Three polarized electrons on a sphere around a monopole

Three polarized electrons move on a continuous sphere of radius R = 1 bohr, pierced evenly by six flux quanta (all Landau levels, no Zeeman term). In units of R and ħ²/mR², and with kinetic momenta π, H = Σ½πᵢ² + ΣV over three pairs, with V = 1/r along the chord r. E is the lowest level with L = 3.

Bounds are rounded outwards (lower ones down, upper ones up). Gaps come from the printed numbers.

Shells l = 3, 4, 5, 6, … have energies 1.5, 5.5, 10.5, 16.5, … This symmetry first occurs in the configuration (3)³, and has 1, 3, 3, 2, 2, 6, 2, … multiplets at kinetic energies 4.5, 8.5, 12.5, 13.5, 16.5, 17.5, 19.5, … So r ≤ 2 gives E ≥ 4.5 + 3 × 0.5 = 6.

In Legendre polynomials 1/r = ΣPₖ and r = 4/3 − (4/5)P₁ − (4/21)P₂ − (4/45)P₃ − (4/77)P₄ − … By exchange symmetry and angular momentum J, that state and the first of some other symmetries have these numbers of pairs.
pair | J | ⟨1/r⟩ = ⟨P₀⟩ + ⟨P₁⟩ + … | ⟨r⟩ | L = 3 | L = 2 | L = 4 | L = 0
(3)², antisymmetric | 1 | 1 − 11/16 + 5/16 − 1/12 + 1/132 + … = 315/572 | 119/65 | 3/14 | 9/7 | 11/14 | 0
(3)², antisymmetric | 3 | 1 − 3/8 − 5/72 + 1/12 − 1/132 + … = 1615/2574 | 1.6397 | 2 | 2/3 | 2/3 | 3
(3)², antisymmetric | 5 | 1 + 3/16 − 25/144 − 1/12 − 17/1452 + … ≈ 0.91833 | 1.2244 | 11/14 | 22/21 | 65/42 | 0
For L = 3, first order is 4.5 + 1 × (0.1180 + 1.2549 + 0.7215), so E ≤ 6.595. Bazley's V ≥ Π(ΠV⁻¹Π)⁻¹Π, with Π projecting on this configuration, puts 1/⟨r⟩ for ⟨1/r⟩, giving 4.5 + 1 × (0.1170 + 1.2197 + 0.6417) ≈ 6.478. The untouched levels start at 8.5, so E ≥ 6.478.

Projecting V + c on all products under a kinetic cut leaves the others above cut − 3c. For example 1/(V + 14.6) ≈ 0.0643 − 0.00350P₁ − 0.00307P₂ − 0.00273P₃ − … Against Rayleigh–Ritz there, relative to the Coulomb shift 2.08:
cut | multiplets | c | lower | upper | gap | time
12.5 | 4 | 1.9 | 6.562 | 6.581 | 0.91% | 10 ms
17.5 | 11 | 3.6 | 6.5709 | 6.5769 | 0.29% | 20 ms
26.5 | 30 | 6.6 | 6.5738 | 6.5756 | 0.087% | 60 ms
35.5 | 62 | 9.6 | 6.57450 | 6.57536 | 0.041% | 0.28 s
50.5 | 126 | 14.6 | 6.57486 | 6.57524 | 0.018% | 1.8 s
At the last cut c = 0 would give 6.57339. Altogether 6.57486 ≤ E ≤ 6.57524. In the trial state's main configurations, the projected (and trial) state has weight 0.996 (0.996) in (3)³ and 0.003 (0.003) in (3)²(4), and its pairs average P₁ ≈ −0.265 (−0.265), P₂ ≈ −0.077 (−0.077) and P₃ ≈ 0.035 (0.035).

The same method encloses those other symmetries' lowest levels.
symmetry | first in | first order | lowest level | against E
L = 2 | (3)³ | 4.5 + 1 × (0.7080 + 0.4183 + 0.9621) ≈ 6.588 | [6.56819, 6.56916] | 0.00570 to 0.00705 below
L = 4 | (3)³ | 4.5 + 1 × (0.4327 + 0.4183 + 1.4212) ≈ 6.772 | [6.7425, 6.7437] | 0.16726 to 0.16884 above
L = 0 | (3)³ | 4.5 + 1 × (1.8823) ≈ 6.382 | [6.38029, 6.38033] | 0.19453 to 0.19495 below